Delsarte–Yudin bounds for 39 quaternionic lines on ℍP² with the Gaussian core exp(−5r²)

N = 39 lines in quaternionic 3-space act as classical particles. Unit vectors x and y have the distance r = √(1 − |⟨x,y⟩|²). The energy E sums exp(−5r²) over all 741 pairs, and E₀ is its minimum.

Bounds are rounded outwards (lower ones down, upper ones up). Gaps come from the printed bounds, and shares of the gap are rounded so that they add up.

With t = |⟨x,y⟩|², a pair has f(t) = exp(5t − 5). The zonal polynomials of ℍP² are P₁ = (3t − 1)/2, P₂ = (28t² − 21t + 3)/10, P₃ = (30t³ − 36t² + 12t − 1)/5, P₄ = (99t⁴ − 165t³ + 90t² − 18t + 1)/7, … By the addition theorem, each structure factor S_k = 1 + (2/39) Σ_pairs P_k(t) is a sum of squares. For h = Σ c_k P_k,
E = 760.5 c₀ − 19.5 h(1) + Σ_pairs (f − h) + 19.5 Σ_(k≥1) c_k S_k,
so E₀ ≥ 760.5 c₀ − 19.5 h(1) if h ≤ f and c₁, c₂, … ≥ 0.

Where should h touch f? The uniform moments are ⟨t^j⟩ = 1/3, 1/7, 1/14, 5/126, … If S₁ to S_m vanished, a particle's 38 partners would have Σ t^j = 39⟨t^j⟩ − 1 = 12, 32/7, 25/14, 23/42, … up to j = m. Rule m, the Gauss or Radau quadrature for these sums, puts w partners at each root t of a polynomial. As f's derivatives are nonnegative, its Hermite interpolant there is an h ≤ f. Each has c_k ≥ 0, and proves E₀ ≥ 19.5 Σ w f. The last column is the rule's own 1 + Σ w P_(m+1)(t), which no real configuration can make negative. All entries are calculated from the unrounded t and w.
m | polynomial | t (w) | f(t) | lower bound | S_(m+1)
1 | 19t − 6 | 6/19 (38) | 0.03268 | 24.21 | −2.2
2 | t(21t − 8) | 0 (6.5), 8/21 (31.5) | 0.006738, 0.04526 | 28.657 | −0.27
3 | 112t² − 49t + 2 | 0.046 (8.35), 0.392 (29.65) | 0.008462, 0.04782 | 29.023 | 2.1
At m = 4, the rule has a root outside (0, 1). Rule 3 has S₅ = 0.71, S₆ = 0.79, S₇ = 1.1, S₈ = 1.0, S₉ = 0.97, and nothing negative up to k = 16, so by duality those degrees add nothing.

For an explicit h of degree 3, round the nodes to 0.05, 0.05, 0.4, 0.4 (doubled where h is tangent). Calculated unrounded and shown to 6 decimals, f's divided differences are
order 0: 0.008652, 0.008652, 0.049787, 0.049787
order 1: 0.043258, 0.11753, 0.248935
order 2: 0.212203, 0.375445
order 3: 0.466404
h = 0.008652 + 0.043258(t − 0.05) + 0.212203(t − 0.05)² + 0.466404(t − 0.05)²(t − 0.4)
= 0.006553 + 0.04186t − 0.020999t² + 0.466404t³
= 0.050821 + 0.172876 P₁ + 0.192388 P₂ + 0.077734 P₃.
Here f − h = (t − 0.05)²(t − 0.4)² f⁽⁴⁾(ξ)/24 ≥ 0, h(1) = 0.493819 and E₀ ≥ 29.01.

The best of 1000 numerical descents has, numerically, 7 kinds of site, with t from 0 to 0.508. Its verified energy gives 29.023 ≤ E₀ ≤ 29.255. Random positions average 40.88, so the correlation energy (the amount that the upper bound saves) is 11.63. Relative to the correlation energy, the gap is 43% at degree 1, 5.1% at 2 and 2.0% at 3.

Of the remaining gap of 0.232, Σ (f − h) supplies 51.5% (all shares are uncertified, and from unrounded values). Here the trial's pairs are assigned to the relaxed optimum's nearest shell in t:
r | partners, relaxed | partners, trial | share of gap
0.780 | 29.6 | 30.31 | 45.5%
0.977 | 8.35 | 7.69 | 6.0%
The S_k supply 48.5%. Forbidding P_k at degree 3 adds the last column to the relative gap. A 0 means zero within the solvers' tolerance.
k | c_k | relaxed S_k | trial S_k | share of gap | loss
1 | 0.171 | 0 | 2.6×10⁻⁵ | under 0.1% | 179%
2 | 0.189 | 0 | 0.0012 | 1.9% | 41%
3 | 0.0752 | 0 | 0.074 | 46.6% | 3.1%

No slack term can exceed the gap, so a ground state has every r ≥ 0.32 (by interval bounds on the last f − h; the trial's least is 0.701) and S₁ ≤ 0.232/(19.5c₁) ≤ 0.070.